A one-dimensional cluster A₃BC with contact forces

The real line holds three bosons A of mass 1, one particle B of mass 1 and one particle C of mass 1. H = Σpᵢ²/2mᵢ + Σgᵢⱼδ(xᵢ − xⱼ) over ten pairs (ħ = 1), where g(AA) = −4, g(AB) = −3, g(AC) = −2 and g(BC) = −3. Is A₃BC stable, and where is the bottom E of its spectrum?

Decimal bounds, including those on the margin of stability, are rounded outwards (lower ones down, upper ones up). Percentages come from the printed bounds.

A pair of reduced mass μ has the cusp exp(−κ|x|), with κ = −μg: κ(AA) = 4 × 1/2 = 2, κ(AB) = 3 × 1/2 = 3/2, κ(AC) = 2 × 1/2 = 1 and κ(BC) = 3 × 1/2 = 3/2. So A₂ is bound at −½ × 2 × 4 = −4, AB is bound at −½ × 3/2 × 3 = −9/4, AC is bound at −½ × 1 × 2 = −1 and BC is bound at −½ × 3/2 × 3 = −9/4.

Hall–Post: the internal kinetic energy is the sum of the pairs' relative ones with weights (mᵢ + mⱼ)/5, and each weight divides that pair's energy. That gives E ≥ −3 × 4/(2/5) − 3 × (9/4)/(2/5) − 3 × 1/(2/5) − (9/4)/(2/5) = −60.

Barta: E is at least the least Hψ/ψ of any positive ψ. The product ψ of the ten cusps cancels every δ, and decays in each gap at the rate a = Σκ of the pairs spanning it. With vᵢ = −∂ᵢ ln ψ/mᵢ, the ten orderings up to reflection have
ordering | a | v | Hψ/ψ = −Σ½mv² | probability, rounded to sum to 1
AAABC | 13/2, 9, 15/2, 9/2 | −13/2, −5/2, 3/2, 3, 9/2 | −40 | 0.1412
AAACB | 13/2, 9, 15/2, 6 | −13/2, −5/2, 3/2, 3/2, 6 | −89/2 | 0.1059
AABAC | 13/2, 9, 9, 9/2 | −13/2, −5/2, 0, 9/2, 9/2 | −89/2 | 0.1177
AABCA | 13/2, 9, 9, 13/2 | −13/2, −5/2, 0, 5/2, 13/2 | −97/2 | 0.0814
AACAB | 13/2, 9, 19/2, 6 | −13/2, −5/2, −1/2, 7/2, 6 | −97/2 | 0.0836
AACBA | 13/2, 9, 19/2, 13/2 | −13/2, −5/2, −1/2, 3, 13/2 | −50 | 0.0772
ABAAC | 13/2, 19/2, 9, 9/2 | −13/2, −3, 1/2, 9/2, 9/2 | −46 | 0.1115
ABACA | 13/2, 19/2, 9, 13/2 | −13/2, −3, 1/2, 5/2, 13/2 | −50 | 0.0772
ACAAB | 13/2, 9, 19/2, 6 | −13/2, −5/2, −1/2, 7/2, 6 | −97/2 | 0.0836
BAAAC | 6, 19/2, 9, 9/2 | −6, −7/2, 1/2, 9/2, 9/2 | −89/2 | 0.1207
The least value, in AACBA and ABACA, proves E ≥ −50. The probabilities go as 1/Πa, and averaging with their unrounded values gives E ≤ −120377/2624 ≤ −45.8753.

The v need not be a gradient. Squaring ∂ᵢ + mᵢvᵢ proves E ≥ −max Σ½mv² whenever the separation speeds of two neighbours, before and after their exchange, add up to at least −2g: 8 for AA, 6 for AB, 4 for AC and 6 for BC. The optimum rounds to this, with v reversed and negated in mirror images.
ordering | v | Σ½mv²
AAABC | −6.78, −2.78, 1.22, 3.21, 5.15 | 46.0059
AAACB | −6.63, −2.63, 1.37, 1.91, 5.97 | 46.01985
AABAC | −6.62, −2.62, 0.17, 4.18, 4.88 | 46.00225
AABCA | −6.46, −2.46, 0.1, 2.76, 6.06 | 46.0672
AACAB | −6.4, −2.4, −0.3, 3.16, 5.94 | 46.0396
AACBA | −6.33, −2.33, −0.42, 2.92, 6.14 | 45.9501
ABAAC | −6.47, −2.93, 0.28, 4.28, 4.82 | 46.0375
ABACA | −6.29, −2.92, 0.52, 2.61, 6.07 | 46.00895
ACAAB | −6.16, −2.54, −0.64, 3.36, 5.99 | 45.98825
BAAAC | −6.04, −3.58, 0.42, 4.42, 4.8 | 46.0254
In AAABC, for instance, AA has 2 × 4 = 8, AB has 1.99 + 4.01 = 6 with AABAC and BC has 1.94 + 4.06 = 6 with AAACB. Hence E ≥ −46.0672.

For an upper bound, let the rate in a gap depend freely on the two groups that it separates: a = 6.4 for A–A₂BC, 6 for B–A₃C, 4.8 for C–A₃B, 9.1 for A₂–ABC, 9.4 for AB–A₂C, 9 for AC–A₂B and 7.9 for BC–A₃.
ordering | probability, rounded to sum to 1 | v | Σ½mv² | contacts Σga
AAABC | 0.1297 | −6.4, −2.7, 1.2, 3.1, 4.8 | 41.17 | −25.6 − 36.4 − 23.7 − 14.4 = −100.1
AAACB | 0.1037 | −6.4, −2.7, 1.2, 1.9, 6 | 44.65 | −25.6 − 36.4 − 15.8 − 18 = −95.8
AABAC | 0.1138 | −6.4, −2.7, 0.1, 4.2, 4.8 | 44.47 | −25.6 − 27.3 − 27 − 9.6 = −89.5
AABCA | 0.0854 | −6.4, −2.7, 0.1, 2.6, 6.4 | 47.99 | −25.6 − 27.3 − 27 − 12.8 = −92.7
AACAB | 0.0872 | −6.4, −2.7, −0.3, 3.4, 6 | 47.95 | −25.6 − 18.2 − 18.8 − 18 = −80.6
AACBA | 0.0817 | −6.4, −2.7, −0.3, 3, 6.4 | 49.15 | −25.6 − 18.2 − 28.2 − 19.2 = −91.2
ABAAC | 0.1102 | −6.4, −3, 0.4, 4.2, 4.8 | 45.40 | −19.2 − 28.2 − 36 − 9.6 = −93
ABACA | 0.0826 | −6.4, −3, 0.4, 2.6, 6.4 | 48.92 | −19.2 − 28.2 − 18 − 12.8 = −78.2
ACAAB | 0.0882 | −6.4, −2.6, −0.4, 3.4, 6 | 47.72 | −12.8 − 18 − 37.6 − 18 = −86.4
BAAAC | 0.1175 | −6, −3.4, 0.4, 4.2, 4.8 | 44.20 | −18 − 37.6 − 36 − 9.6 = −101.2
The unrounded entries give E ≤ −45.9457, and sums of 3, 8 and 24 such functions, with identical particles told apart and then symmetrized, give −45.9580, −45.9738 and −45.9768 (1.7 s).

Against E ≤ −45.9768, relative gaps are 31% for Hall–Post, 8.8% for Barta and 0.083% for the unrounded v, whose bound is −46.0150 (20 ms). Uncertified, the optimum's multipliers (and the trial state) give probability 0.120 (0.126) to AAABC, 0.116 (0.118) to BAAAC and 0.110 (0.112) to AABAC, the trial state's three likeliest orderings, while ⟨δ⟩ is 3.35 (3.34) for AA, 3.06 (3.06) for AB, 2.65 (2.66) for AC and 2.80 (2.80) for BC.

The same bound on the fragments gives thresholds of at least −30.8838 for C + A₃B, at least −23.5938 for B + A₃C, at least −20.4788 for A + A₂BC, −73/4 for BC + A₃, at least −12.2123 for AC + A₂B, at least −11.2074 for A₂ + ABC and at least −9.7827 for AB + A₂C. So A₃BC is stable, by at least 15.0930, or about 33% of |E|.